A one-dimensional mixture of four Bose gases and one Fermi gas with contact repulsion

Spinless particles fill an infinite line, with ħ = 1, total density 1 and pair potentials λc δ(x − x′). We bound the ground-state energy per particle, E, at λ = 0.05, 0.1, 1 and 2.

Species | Density | Mass | c with A | c with B | c with C | c with D | c with E
A (boson) | 0.3 | 1 | 4 | 1 | 2 | 0 | 2
B (boson) | 0.3 | 4 | 1 | 6 | 3 | 2 | 2
C (boson) | 0.1 | 5 | 2 | 3 | 4 | 1 | 2
D (boson) | 0.2 | 0.5 | 0 | 2 | 1 | 2 | 2
E (fermion) | 0.1 | 2 | 2 | 2 | 2 | 2 | –

Bounds on E and e(γ) are rounded outwards (lower ones down, upper ones up). Gaps come from the printed numbers.

A Lieb–Liniger gas of density n, inverse mass μ and coupling g has the energy density μn³e(γ)/2, with γ = g/(μn). Here e rises from γ at weak coupling to π²/3, and is enclosed from its integral equation, at the unrounded γ. The lowest state of any symmetry is bosonic, so this is a lower bound for any set of species that share μ and g. Split H into such pieces, where the μ's of those that hold a species add to at most its 1/mass, and the g's of those that hold a pair to at most its λc. The pieces' energies add to a lower bound. Like fermions never meet, so their coupling counts as ∞.

λ | Piece | n | μ | g | γ | e(γ) ≥ | Energy
0.05 | BCDE | 0.7 | 0.057 | 0.05 | 1.25 | 0.7571 | 0.00740
0.05 | ABC | 0.7 | 0.057 | 0.05 | 1.25 | 0.7571 | 0.00740
0.05 | ACE | 0.5 | 0.064 | 0.05 | 1.56 | 0.8874 | 0.00355
0.05 | BDE | 0.6 | 0.071 | 0.05 | 1.17 | 0.7213 | 0.00553
0.05 | AE | 0.4 | 0.24 | 0.05 | 0.521 | 0.3786 | 0.00291
0.05 | BC | 0.4 | 0.022 | 0.05 | 5.68 | 1.874 | 0.00132
0.05 | A | 0.3 | 0.639 | 0.05 | 0.261 | 0.2086 | 0.00180
0.05 | B | 0.3 | 0.043 | 0.1 | 7.75 | 2.122 | 0.00123
0.05 | E | 0.1 | 0.068 | ∞ | ∞ | 3.289 | 0.00011
So E ≥ 0.0312.
0.1 | ABCE | 0.8 | 0.033 | 0.039 | 1.48 | 0.8529 | 0.00721
0.1 | BCDE | 0.7 | 0.071 | 0.1 | 2.01 | 1.054 | 0.01283
0.1 | ABC | 0.7 | 0.043 | 0.0605 | 2.01 | 1.053 | 0.00777
0.1 | ACE | 0.5 | 0.035 | 0.04 | 2.29 | 1.145 | 0.00250
0.1 | BDE | 0.6 | 0.046 | 0.0605 | 2.19 | 1.115 | 0.00554
0.1 | AE | 0.4 | 0.315 | 0.12 | 0.952 | 0.6156 | 0.00621
0.1 | BC | 0.4 | 0.018 | 0.1 | 13.9 | 2.526 | 0.00145
0.1 | BD | 0.5 | 0.024 | 0.0395 | 3.29 | 1.425 | 0.00214
0.1 | A | 0.3 | 0.574 | 0.1405 | 0.816 | 0.5455 | 0.00423
0.1 | B | 0.3 | 0.015 | 0.2005 | 44.6 | 3.013 | 0.00061
So E ≥ 0.0504. Unused coupling: AB 0.0005, AC 0.0605, AE 0.001, BC 0.0005, BE 0.0005, CC 0.0605, CE 0.021, DE 0.0395.
1 | ABCE | 0.8 | 0.15 | 1 | 8.33 | 2.177 | 0.0836
1 | BCDE | 0.7 | 0.05 | 0.6 | 17.1 | 2.646 | 0.0227
1 | BDE | 0.6 | 0.05 | 0.4 | 13.3 | 2.501 | 0.0135
1 | AE | 0.4 | 0.25 | 1 | 10.0 | 2.310 | 0.0185
1 | A | 0.3 | 0.6 | 2 | 11.1 | 2.383 | 0.0193
1 | D | 0.2 | 1.9 | 1 | 2.63 | 1.250 | 0.0095
So E ≥ 0.167. Unused coupling: AC 1, BB 4, BC 1.4, BD 1, CC 2.4, CD 0.4, CE 0.4, DE 1.
2 | ABCE | 0.8 | 0.194 | 2 | 12.9 | 2.480 | 0.1232
2 | BCDE | 0.7 | 0.006 | 0.16 | 38.1 | 2.970 | 0.0031
2 | BDE | 0.6 | 0.05 | 0.94 | 31.3 | 2.908 | 0.0157
2 | AE | 0.4 | 0.25 | 2 | 20.0 | 2.724 | 0.0218
2 | A | 0.3 | 0.556 | 4 | 24.0 | 2.806 | 0.0211
2 | D | 0.2 | 1.944 | 2.9 | 7.46 | 2.092 | 0.0163
So E ≥ 0.201. Unused coupling: AC 2, BB 8.9, BC 3.84, BD 2.9, BE 0.9, CC 5.84, CD 1.84, CE 1.84, DE 2.9.

From above, a group of species shares one Lieb–Liniger wavefunction, with μ averaged over its particles and g over its pairs. Groups that overlap are independent, and add the mean field λc n n′ for each two of their species. Separate domains divide the line; n is then the density inside one, and its energy is weighted by its share.

λ | Group | Domain (share) | n | μ | g | γ | e(γ) ≤ | Energy
0.05 | A | 1 (1) | 0.3 | 1 | 0.2 | 0.667 | 0.4641 | 0.00627
0.05 | BC | 1 (1) | 0.4 | 0.2375 | 0.2375 | 2.50 | 1.212 | 0.00921
0.05 | D | 1 (1) | 0.2 | 2 | 0.1 | 0.250 | 0.2010 | 0.00161
0.05 | E | 1 (1) | 0.1 | 0.5 | ∞ | ∞ | 3.290 | 0.00082
Mean field adds 0.02350, so E ≤ 0.0415.
0.1 | A | 1 (1) | 0.3 | 1 | 0.4 | 1.33 | 0.7925 | 0.01070
0.1 | BC | 1 (1) | 0.4 | 0.2375 | 0.475 | 5.00 | 1.769 | 0.01344
0.1 | D | 1 (1) | 0.2 | 2 | 0.2 | 0.500 | 0.3660 | 0.00293
0.1 | E | 1 (1) | 0.1 | 0.5 | ∞ | ∞ | 3.290 | 0.00082
Mean field adds 0.04700, so E ≤ 0.0749.
1 | A | 1 (0.45) | 2/3 | 1 | 4 | 6.00 | 1.919 | 0.1279
1 | D | 1 (0.45) | 4/9 | 2 | 2 | 2.25 | 1.135 | 0.0448
1 | BC | 2 (0.41) | 40/41 | 0.2375 | 4.75 | 20.5 | 2.737 | 0.1237
1 | E | 3 (0.14) | 5/7 | 0.5 | ∞ | ∞ | 3.290 | 0.0420
So E ≤ 0.339.
2 | A | 1 (0.48) | 0.625 | 1 | 8 | 12.8 | 2.477 | 0.1451
2 | D | 1 (0.48) | 5/12 | 2 | 4 | 4.80 | 1.736 | 0.0603
2 | BC | 2 (0.39) | 40/39 | 0.2375 | 9.5 | 39.0 | 2.978 | 0.1488
2 | E | 3 (0.13) | 10/13 | 0.5 | ∞ | ∞ | 3.290 | 0.0487
So E ≤ 0.403.

Method | λ = 0.05 | λ = 0.1 | λ = 1 | λ = 2
E ≥, pieces of one species (0.05 s per λ) | 0.0142 | 0.0219 | 0.059 | 0.068
E ≥, pieces of up to two species (0.2 s) | 0.0251 | 0.0391 | 0.122 | 0.149
E ≥, pieces of up to three species (0.3 s) | 0.0302 | 0.0484 | 0.146 | 0.178
E ≥, pieces of up to four species (0.3 s) | 0.0312 | 0.0504 | 0.167 | 0.201
E ≥, pieces of up to five species (0.3 s) | 0.0312 | 0.0504 | 0.167 | 0.201
E ≤, all independent | 0.0423 | 0.0780 | 0.620 | 1.189
E ≤, one group | 1.3900 | 1.3900 | 1.390 | 1.390
E ≤, all apart | 0.0945 | 0.1537 | 0.559 | 0.721
E ≤, best grouping | 0.0415 | 0.0749 | 0.339 | 0.403
best gap/upper bound | 25% | 33% | 51% | 50%